Using the spin of an open shell in a 2-RDM bound: 6 electrons in 6 orbitals of triplet cyanonitrene

Triplet cyanonitrene (CN₂, SMILES N#C[N], with its heavy atoms numbered from the left). It lies along z. Bond lengths in Å: N1–C, C–N3 1.21. We keep 6 electrons in 6 localized ROHF/6-31G* orbitals of the triplet, and freeze the other 14. Filled in the mean field: 1 = sp(N1), 2 = πy(N1–C–N3). Half filled: 3 = px(N1) − px(N3), 4 = py(N1) − py(N3). Empty: 5 = πy*(N1–C–N3), 6 = outer sp(N1). Outer orbitals lie beyond the valence shells.

H = Σ h_pq E_pq + ½ Σ (pq|rs)(E_pq E_rs − δ_qr E_ps), where E_pq = a_p†a_q + b_p†b_q, and a and b annihilate up and down electrons. Our bounds are for this finite model, defined by these rounded integrals, with h_pq = h_qp, (pq|rs) = (qp|rs) = (rs|pq) and all others zero. All energies are in millihartree.
h11 = −2966, h22 = −2462, h33 = −2427, h44 = −2345, h55 = −2032, h66 = −1466, h16 = 432, h24 = −298, h25 = −71, h45 = −289
(11|11) = 771, (11|22) = 359, (11|33) = 411, (11|44) = 411, (11|55) = 391, (11|66) = 614, (22|22) = 452, (22|33) = 391, (22|44) = 415, (22|55) = 468, (22|66) = 306, (33|33) = 451, (33|44) = 416, (33|55) = 409, (33|66) = 343, (44|44) = 451, (44|55) = 434, (44|66) = 344, (55|55) = 503, (55|66) = 329, (66|66) = 542
(12|12) = 20, (13|13) = 44, (14|14) = 44, (15|15) = 35, (16|16) = 127, (23|23) = 11, (24|24) = 142, (25|25) = 101, (26|26) = 6, (34|34) = 17, (35|35) = 9, (36|36) = 12, (45|45) = 122, (46|46) = 13, (56|56) = 10
(11|16) = −181, (11|24) = 164, (11|25) = 60, (11|45) = 164, (22|16) = −55, (22|25) = −39, (33|16) = −77, (33|25) = 33, (44|16) = −79, (44|25) = 46, (55|16) = −69, (55|25) = −39, (66|16) = −109, (66|24) = 125, (66|25) = 43, (66|45) = 124
(12|14) = 29, (12|15) = 24, (12|26) = −5, (12|46) = −7, (12|56) = −9, (13|36) = −6, (14|15) = 38, (14|26) = −7, (14|46) = −11, (14|56) = −13, (15|26) = −8, (15|46) = −10, (15|56) = −11, (16|24) = −49, (16|25) = −30, (16|45) = −54, (23|35) = 8, (24|45) = 123, (26|46) = 8, (26|56) = 7, (46|56) = 11

How cheaply can we narrow the window on the energy E of the lowest triplet, and how much comes from its spin alone? The variational 2-RDM (two-electron reduced density matrix) lower bound, or bootstrap, is a semidefinite program. Its unknowns are the one- and two-body moments (expectation values), and it minimizes ⟨H⟩ under conditions that the true state meets. The moments that it finds, the minimizer, need not be those of any state. They can be taken real, and averaged over spin rotations and the changes of orbitals' signs that leave H unchanged. For an open shell, averaging over rotations makes the program smaller but the bound weaker. We start with the sum rules ⟨N⟩ = 6, ⟨E_pq N⟩ = 6⟨E_pq⟩ and ⟨S²⟩ = 2, and with ⟨O†O⟩ ≥ 0 for every O that removes two electrons (the P condition), adds two (Q) or moves one (G). Our plan from the start is to take the state with Sz = S in place of the average over rotations. In the first step we compare that with some cheap conditions, and then we set a target for the gap. At each later step we try further conditions, going on to larger ones, up to a limit, if none gains much. We shortlist them by their results, and from that list keep the cheapest that meets the target, or else the cheapest that gains at least nine tenths as much as the best.

For orbital 1, say, α1 = a1†a1, β1 = b1†b1, α1′ = 1 − α1, n1 = E11, m1 = 2 − n1, q1 = n1 − 1, S1 is its spin, and z1, s1 and d1 project on zero, single and double occupation. A configuration lists the number of electrons in each orbital. The upper bound comes from a trial state, here the lowest triplet eigenvector, at −9654.725. Its main configurations, with their weights rounded down, are 221100 93.4%, 211110 4.6%, 201120 1.2%, 021102 0.24%, 121011 0.07%, 111201 0.07%. Numbers are computed in floating point unless they are called proved. Proved bounds are rounded outwards. Unproved energies and gains can be off by 1 in their last digit, as we round them so that they add up. Working uses the printed numbers, an expectation value given without working uses the unrounded moments, and a 0 may be a small number rounded.

Step 1. P, Q and G give −9663.254, which leaves a gap of 8.529. We show a few of the moments, rounded, in units of 10⁻⁴. We mostly pick ones that differ a lot from the trial state's, or that a test below depends on.
moment | meaning | trial state | minimizer
d5 | πy*(N1–C–N3) doubly occupied | 129 | 295
m2n5 | holes in πy(N1–C–N3) times electrons in πy*(N1–C–N3) | 970 | 1274
S2·S3 | spin correlation of πy(N1–C–N3) and orbital 3 | 50 | 140
S2·S5 | spin correlation of πy(N1–C–N3) and πy*(N1–C–N3) | 113 | 46
S3·S4 | spin correlation of orbital 3 and orbital 4 | 2394 | 2489
E52² | a pair from πy(N1–C–N3) to πy*(N1–C–N3) | −2158 | −2748
E51E64 | electrons from sp(N1) to πy*(N1–C–N3) and from orbital 4 to outer sp(N1) | −80 | 265
Against the trial state, the minimizer changes the terms of H that move no electrons by +9.11. Among the others, it saves most on moving a pair from πy(N1–C–N3) to πy*(N1–C–N3) (−5.96), then two electrons from sp(N1) and orbital 4 to πy*(N1–C–N3) and outer sp(N1) (−2.30), then a pair from sp(N1) to outer sp(N1) (−1.85).

In this step we search separately for inequalities that involve the total spin, and reserve up to two numbered tests for them, even if other kinds of test promise more. To find the other numbered tests, we scan thousands of simple inequalities at the minimizer, and pick a few that it breaks, favouring short ones with a large estimated gain. For contrast, we sometimes add one that it meets.

(1) Let T = S3 + S6, the spin of orbital 3 and outer sp(N1), and R = S − T. They must couple to spin 1, so T·S = ½(S² + T² − R²) is 0 if T² = 0, and otherwise has these ranges: T² = ¾, −½ to 1; T² = 2, −1 to 2. So 2 + 4 T² − 5 T·S ≥ 0.
⟨T²⟩ = ⟨¾ s3 + ¾ s6 + 2 S3·S6⟩ = ¾(10000) + ¾(51) + 2(20) ≈ 7578
⟨T·R⟩ = ⟨S1·S3 + S2·S3 + S3·S4 + S3·S5 + S1·S6 + S2·S6 + S4·S6 + S5·S6⟩ = 31 + 140 + 2489 + 126 + (−16) + 28 + (−1) + (−13) = 2784
With T·S = T² + T·R, ⟨2 + 4 T² − 5 T·S⟩ = ⟨2 − T² − 5 T·R⟩ = 20000 − 7578 − 5(2784) = −1498, which is impossible. The trial state gives 136.

(2) While orbital 3 holds one electron, the other orbitals have spin ½ or 3/2, to make 1 in all. Then S3·S = ½(S² + S3² − (S − S3)²) is 1 or −½. So S3·S ≤ s3.
⟨S3·S⟩ = ⟨¾ s3 + S1·S3 + S2·S3 + S3·S4 + S3·S5 + S3·S6⟩ = ¾(10000) + 31 + 140 + 2489 + 126 + 20 = 10306
⟨s3 − S3·S⟩ = 10000 − 10306 = −306, which is impossible. The trial state gives 13.2.

(3) An odd number of electrons in πy(N1–C–N3), orbital 4 and πy*(N1–C–N3) leaves a net spin. With Y = m2 − q4 − n5 and T = S2 + S4 + S5, Y + 2Tz is odd, so its square is at least 1, and averaging over rotations gives 3Y² + 4T² ≥ 3.
⟨Y²⟩ = ⟨1 + m2 + n5 + 2 z2 − s4 + 2 d5 − 2 m2q4 − 2 m2n5 + 2 q4n5⟩ = 10000 + 764 + 746 + 2(263) − 9896 + 2(295) − 2(53) − 2(1274) + 2(−21) = 34
⟨T²⟩ = ⟨¾ s2 + ¾ s4 + ¾ s5 + 2 S2·S4 + 2 S2·S5 + 2 S4·S5⟩ = ¾(239) + ¾(9896) + ¾(156) + 2(−226) + 2(46) + 2(−258) ≈ 6842
⟨3Y² + 4T² − 3⟩ = 3(34) + 4(6842) − 30000 = −2530, which is impossible. The trial state gives 243.

Erdahl's T1 condition is ⟨O†O + OO†⟩ ≥ 0 for any sum O of products of three annihilators. The three-body terms cancel. T2 is like T1, but for products of a creator followed by two annihilators. Braces limit O to some orbitals. Three sets in braces give the orbitals for each of O's three factors. Doublet or quartet limits O to that spin. We can ask that a few orbitals have a positive reduced density matrix, with only the electron numbers and spins that the other orbitals can complete. Its higher moments are new unknowns, shared with any other condition on those orbitals.
A condition's cost is its number of Lagrange multipliers: one for an equation or inequality, and r(r + 1)/2 for each spin block with r rows, which makes 2034 for P, Q and G. Its least eigenvalue is that of its matrix at the current minimizer, in the moments' units, with a row for each distinct product of operators. Its gain is the rise in the bound when we add it and solve again. A density matrix has a row for each allowed state. Higher moments are chosen to make the least eigenvalue as large as possible, even where kept conditions share them.
Instead of averaging over rotations, we can take the member |ψ⟩ of the multiplet with Sz = S. Its up and down moments are then separate unknowns, the sum rules say that N↑ − 4, N↓ − 2 and S₊ = Σ a_p†b_p annihilate it, and each block has one change in Sz instead of one spin.
To search for good orbitals for a type of condition, we estimate the gains of many choices, solve with up to three of the most promising, and list the best. Other candidates may just take the orbitals of a numbered test. In all we solve with 14 conditions, and list 8.
condition | cost | least eigenvalue | gain
(3) alone | 1 | – | 1.580
(2) for every choice of orbitals | 6 | – | 2.140
(1) for every choice of orbitals | 15 | – | 1.991
density matrix of {2,4,5} | 103 | −11 | 2.696
doublet T2 on {2,3,4,5}†{3}{2,3,4,5} | 406 | −301 | 2.312
T2 on {2,5}†{2,3,4}{3,4,5} | 484 | −171 | 2.788
T1 on {1,2,4,5,6} | 875 | −106 | 4.187
P, Q and G for Sz = S | 5772 | – | 6.956
Taking Sz = S gains most in this table, but we put a low cap on the others' cost. Adding all of T1 instead would gain 6.310 at a cost of 2695. As planned, we take Sz = S from now on, and the gap falls to 1.573. We set a target of 0.2.

Step 2. The unit is now 10⁻⁵.
moment | meaning | trial state | minimizer
z1 | sp(N1) empty | 380 | 463
n5n6 | electrons in πy*(N1–C–N3) times electrons in outer sp(N1) | 212 | 805
α2 − β2 | spin density of πy(N1–C–N3) | 3032 | 3137
α4 − β4 | spin density of orbital 4 | 94212 | 94084
E61² | a pair from sp(N1) to outer sp(N1) | −10356 | −11441

(4) X = β1′ + β2′ − α1′ takes integer values, so X(X − 1) ≥ 0.
⟨½X(X − 1)⟩ = ⟨α1′ − α1′β1′ − α1′β2′ + β1′β2′⟩ = 527 − 463 − 299 + 198 = −37, which is impossible. The trial state gives 65.

Spin-resolved P, Q and G count only the part of O|ψ⟩ whose spin equals its Sz = M ≥ 0. With O′ = [S₊, O] and O″ = [S₊, O′], its squared norm is ⟨O†O⟩ − ⟨O′†O′⟩/(2M + 2) + ⟨O″†O″⟩/(2(2M + 2)(2M + 3)).
(5) O = a1a6 leads to M = 0, and has O′ = a6b1 + b6a1 and O″ = −2 b6b1.
⟨O†O⟩ = ⟨α6 − α1′α6⟩ = 508 − 504 = 4
⟨O′†O′⟩ = ⟨α6 + β6 − β1′α6 − α1′β6 − 2 a1†b6†b1a6⟩ = 508 + 479 − 431 − 356 − 2(75) = 50
⟨O″†O″⟩ = ⟨4 β6 − 4 β1′β6⟩ = 4(479) − 4(478) = 4
So the part with that spin has a squared norm proportional to 12⟨O†O⟩ − 6⟨O′†O′⟩ + ⟨O″†O″⟩ = 12(4) − 6(50) + 4 = −248, which is impossible. The trial state gives 108.

(6) The spin of sp(N1) can't pair fully with πy(N1–C–N3), orbital 3 and outer sp(N1) at once. They have spin j ≤ 3/2, and its product with a spin ½ is at least −(j + 1)/2. So S1·(S2 + S3 + S6) ≥ −(5/4) s1.
⟨(5/4) s1 + S1·S2 + S1·S3 + S1·S6⟩ = (5/4)(182) + (−58) + 19 + (−123) = 65.5, so it holds. The trial state gives 162.

A triangle inequality says that the probabilities of an occupation pattern on three spin orbitals and of its opposite have a nonnegative sum.
We solve with 15 conditions, and list 11.
condition | cost | least eigenvalue | gain
(6) alone | 1 | – | 0.000
density matrix of {1,2} | 26 | – | 0.005
(4) for every choice of orbitals | 30 | – | 0.005
T1 on {1,2,5} | 92 | −22 | 0.023
density matrix of {1,5,6} | 205 | – | 0.256
T2 on {1,6}†{1}{2,4,5} | 384 | −186 | 0.239
T1 on {6}{1,5}{1,2,4,5,6} | 410 | −109 | 0.552
all triangle inequalities | 880 | −37 | 0.012
spin-resolved P | 906 | −22 | 0.031
spin-resolved Q | 906 | −44 | 0.025
spin-resolved G | 3960 | −101 | 0.232
We keep T1 on {6}{1,5}{1,2,4,5,6}, and the gap falls to 1.021.

Step 3.
moment | meaning | trial state | minimizer
z1 | sp(N1) empty | 380 | 437
n5n6 | electrons in πy*(N1–C–N3) times electrons in outer sp(N1) | 212 | 572
α2 − β2 | spin density of πy(N1–C–N3) | 3032 | 3126
α4 − β4 | spin density of orbital 4 | 94212 | 94130
E61² | a pair from sp(N1) to outer sp(N1) | −10356 | −10947

(7) This tests the amplitude for moving two electrons from sp(N1) and πy*(N1–C–N3) to πy(N1–C–N3) and outer sp(N1) with the T2 operators u = b1†a1a6, v = b2†a1a4, w = b2†a1a5 and x = b4†a1a5, writing (u,v) for ⟨u†v + vu†⟩.
(u,u) = ⟨α1β1′α6 + α1′β1α6′⟩ = ⟨α1′ − α1′β1′ − α1′α6 + β1′α6⟩ = 516 − 437 − 430 + 372 = 21
(v,v) = ⟨α1β2′α4 + α1′β2α4′⟩ = ⟨α1′ − α1′β2′ − α1′α4 + β2′α4⟩ = 516 − 199 − 402 + 2460 = 2375
(w,w) = ⟨α1β2′α5 + α1′β2α5′⟩ = ⟨α1′ − α1′β2′ − α1′α5 + β2′α5⟩ = 516 − 199 − 229 + 4207 = 4295
(x,x) = ⟨α1β4′α5 + α1′β4α5′⟩ = ⟨α5 + α1′β4 − α1′α5 − β4α5⟩ = 5167 + 137 − 229 − 2870 = 2205
(u,v) = ⟨−a6†b2†b1a4⟩ = −180
(u,w) = ⟨−a6†b2†b1a5⟩ = −367
(u,x) = ⟨−a6†b4†b1a5⟩ = −161
(v,w) = ⟨−a5†a4α1′ + a5†a4β2′⟩ = −(−10) + (−158) = −148
(v,x) = ⟨−a5†b2†b4a4⟩ = −49
(w,x) = ⟨b4†b2α1′ − b4†b2α5⟩ = 39 − 169 = −130
For O = 12u + v + w + x, (O,O) = 144(21) + 2375 + 4295 + 2205 + 24(−180) + 24(−367) + 24(−161) + 2(−148) + 2(−49) + 2(−130) = −5747, which is impossible. The trial state gives 2278. Mixing in 5747/8025 ≈ 72% of the trial state would repair it, so alone it can close at most that much of the gap.

(8) The spin of πy*(N1–C–N3) can couple to sp(N1) only while that holds one electron, and S1·S5 is −¾ in a singlet and ¼ in a triplet. So S1·S5 ≤ ¼ s1.
⟨¼ s1 − S1·S5⟩ = ¼(235) − 42 = 16.75, so it holds. The trial state gives 32.

We solve with 14 conditions, and list 11.
condition | cost | least eigenvalue | gain
(7) alone | 1 | – | 0.036
density matrix of {1,5} | 26 | – | 0.000
T1 on {1,2,5} | 92 | −31 | 0.022
density matrix of {1,5,6} | 205 | – | 0.095
density matrix of {2,5,6} | 205 | – | 0.167
density matrices of all pairs | 390 | – | 0.013
T2 on {1,6}†{2,4,5}{2,4,5} | 642 | −124 | 0.186
spin-resolved P | 906 | −6.3 | 0.001
spin-resolved Q | 906 | −13 | 0.022
T1 on {4,5}{1,2,5}{1,2,6} | 1280 | −93 | 0.516
spin-resolved G | 3960 | −29 | 0.117
We keep T1 on {4,5}{1,2,5}{1,2,6}, and the gap falls to 0.505.

Step 4.
moment | meaning | trial state | minimizer
s3 | orbital 3 singly occupied | 100000 | 99911
m1n6 | holes in sp(N1) times electrons in outer sp(N1) | 1352 | 1466
α2 − β2 | spin density of πy(N1–C–N3) | 3032 | 3143
α3 − β3 | spin density of orbital 3 | 99868 | 99774
E61² | a pair from sp(N1) to outer sp(N1) | −10356 | −10600
Against the trial state, the minimizer changes the terms of H that move no electrons by +1.00. Among the others, it saves most on moving a pair from sp(N1) to outer sp(N1) (−0.31), then two electrons from sp(N1) and πy(N1–C–N3) to πy*(N1–C–N3) and outer sp(N1) (−0.20), then an electron from πy(N1–C–N3) to πy*(N1–C–N3) (−0.20).

(9) This tests the amplitude for moving two electrons from sp(N1) to orbital 4 and πy*(N1–C–N3) with the T2 operators u = b4†a1a6, v = b5†a1a6 and w = b1†a5a6.
(u,u) = ⟨α1β4′α6 + α1′β4α6′⟩ = ⟨α6 + α1′β4 − α1′α6 − β4α6⟩ = 437 + 134 − 401 − 118 = 52
(v,v) = ⟨α1β5′α6 + α1′β5α6′⟩ = ⟨α6 + α1′β5 − α1′α6 − β5α6⟩ = 437 + 85 − 401 − 70 = 51
(w,w) = ⟨β1′α5α6 + β1α5′α6′⟩ = ⟨1 − β1′ − α5 − α6 + β1′α5 + β1′α6 + α5α6⟩ = 100000 − 603 − 5155 − 437 + 276 + 333 + 93 = 94507
(u,v) = ⟨b5†b4α1′ − b5†b4α6⟩ = 95 − 68 = 27
(u,w) = ⟨−a5†b4†b1a1⟩ = 2546
(v,w) = ⟨−a5†b5†b1a1⟩ = 2113
For O = 20u + 14v − w, (O,O) = 400(52) + 196(51) + 94507 + 560(27) − 40(2546) − 28(2113) = −20581, which is impossible. The trial state gives 6341.

We solve with 14 conditions, and list 10.
condition | cost | least eigenvalue | gain
(9) with any coefficients | 6 | −38 | 0.052
density matrix of {2,5,6} | 205 | – | 0.034
T2 on {1,4,5}†{6}{1,5} | 384 | −38 | 0.052
T1 on {1,2,4,5} | 620 | −52 | 0.098
T2 on {1,6}†{2,4,5}{2,4,5} | 642 | −28 | 0.014
spin-resolved Q | 906 | −2.4 | 0.004
spin-resolved P | 906 | −0.35 | 0.001
T2 on {1,5}†{1,6}{1,4,5,6} | 1300 | −24 | 0.026
T1 on {2,6}{1,5,6}{2,4,5} | 1350 | −32 | 0.166
spin-resolved G | 3960 | −11 | 0.041
The last addition has cut the gain of T2 on {1,6}†{2,4,5}{2,4,5} from 0.186 to 0.014. We keep T1 on {2,6}{1,5,6}{2,4,5}, and the gap falls to 0.339.

Step 5.
moment | meaning | trial state | minimizer
s3 | orbital 3 singly occupied | 100000 | 99916
z1 | sp(N1) empty | 380 | 401
α2 − β2 | spin density of πy(N1–C–N3) | 3032 | 3132
α3 − β3 | spin density of orbital 3 | 99868 | 99778
E61² | a pair from sp(N1) to outer sp(N1) | −10356 | −10554

(10) This tests the amplitude for moving two electrons from sp(N1) and πy*(N1–C–N3) to πy(N1–C–N3) and outer sp(N1) with the T2 operators u = b1†a1a6, v = b2†a1a5 and w = b4†a1a5.
(u,u) = ⟨α1β1′α6 + α1′β1α6′⟩ = ⟨α1′ − α1′β1′ − α1′α6 + β1′α6⟩ = 488 − 401 − 392 + 322 = 17
(v,v) = ⟨α1β2′α5 + α1′β2α5′⟩ = ⟨α1′ − α1′β2′ − α1′α5 + β2′α5⟩ = 488 − 162 − 172 + 4125 = 4279
(w,w) = ⟨α1β4′α5 + α1′β4α5′⟩ = ⟨α5 + α1′β4 − α1′α5 − β4α5⟩ = 5159 + 127 − 172 − 2845 = 2269
(u,v) = ⟨−a6†b2†b1a5⟩ = −333
(u,w) = ⟨−a6†b4†b1a5⟩ = −110
(v,w) = ⟨b4†b2α1′ − b4†b2α5⟩ = 32 − 178 = −146
For O = 14u + v + w, (O,O) = 196(17) + 4279 + 2269 + 28(−333) + 28(−110) + 2(−146) = −2816, which is impossible. The trial state gives 2730.

We solve with 17 conditions, and list 10.
condition | cost | least eigenvalue | gain
(10) with any coefficients | 6 | −14 | 0.008
density matrix of {2,4,5} | 205 | – | 0.026
T1 on {1,2,4,5} | 620 | −31 | 0.050
spin-resolved P | 906 | −0.33 | 0.000
spin-resolved Q | 906 | −2.2 | 0.000
T2 on {1,4,5}†{6}{1,4,5,6} | 1020 | −24 | 0.039
T1 on {1,6}{1,4,6}{2,4,5,6} | 1048 | −50 | 0.053
T1 on {1,2,4,5,6} | 2660 | −64 | 0.212
T2 on {1,2,4,5,6}†{1}{1,4,5,6} | 2790 | −23 | 0.023
spin-resolved G | 3960 | −7.8 | 0.027
We keep T1 on {1,2,4,5,6}, and the gap falls to 0.127.

T2′ extends T2 by letting each of its two squares add its own single annihilators, on any of the same orbitals, to O.
That meets the target. All three spin-resolved conditions, in place of our additions, would leave 1.329. Leaving out each addition in turn would lose 0.000, 0.000, 0.000 and 0.212. So T1 on {2,6}{1,5,6}{2,4,5}, the costliest that the target can spare, could now be dropped, which would save 1350 and leave a gap of 0.127. For comparison, P, Q and G for Sz = S would leave 0.121 with all of T1 at a cost of 8610, or 0.003 with all of T2′ at a cost of 109632.

For the conditions that we kept, the Lagrange multipliers write H as a constant plus terms with nonnegative expectation values (a sum-of-squares certificate, too long to print). Rounding them and the trial state, checking in exact arithmetic and rounding the result outwards proves −9654.852 ≤ E ≤ −9654.724.
Evaluating the certificate in the trial state shows where the remaining gap is, rounded so as to add up: 0.002 in P, 0.020 in Q, 0.081 in G and 0.024 in T1 on {1,2,4,5,6}. The other conditions have under 0.001 each.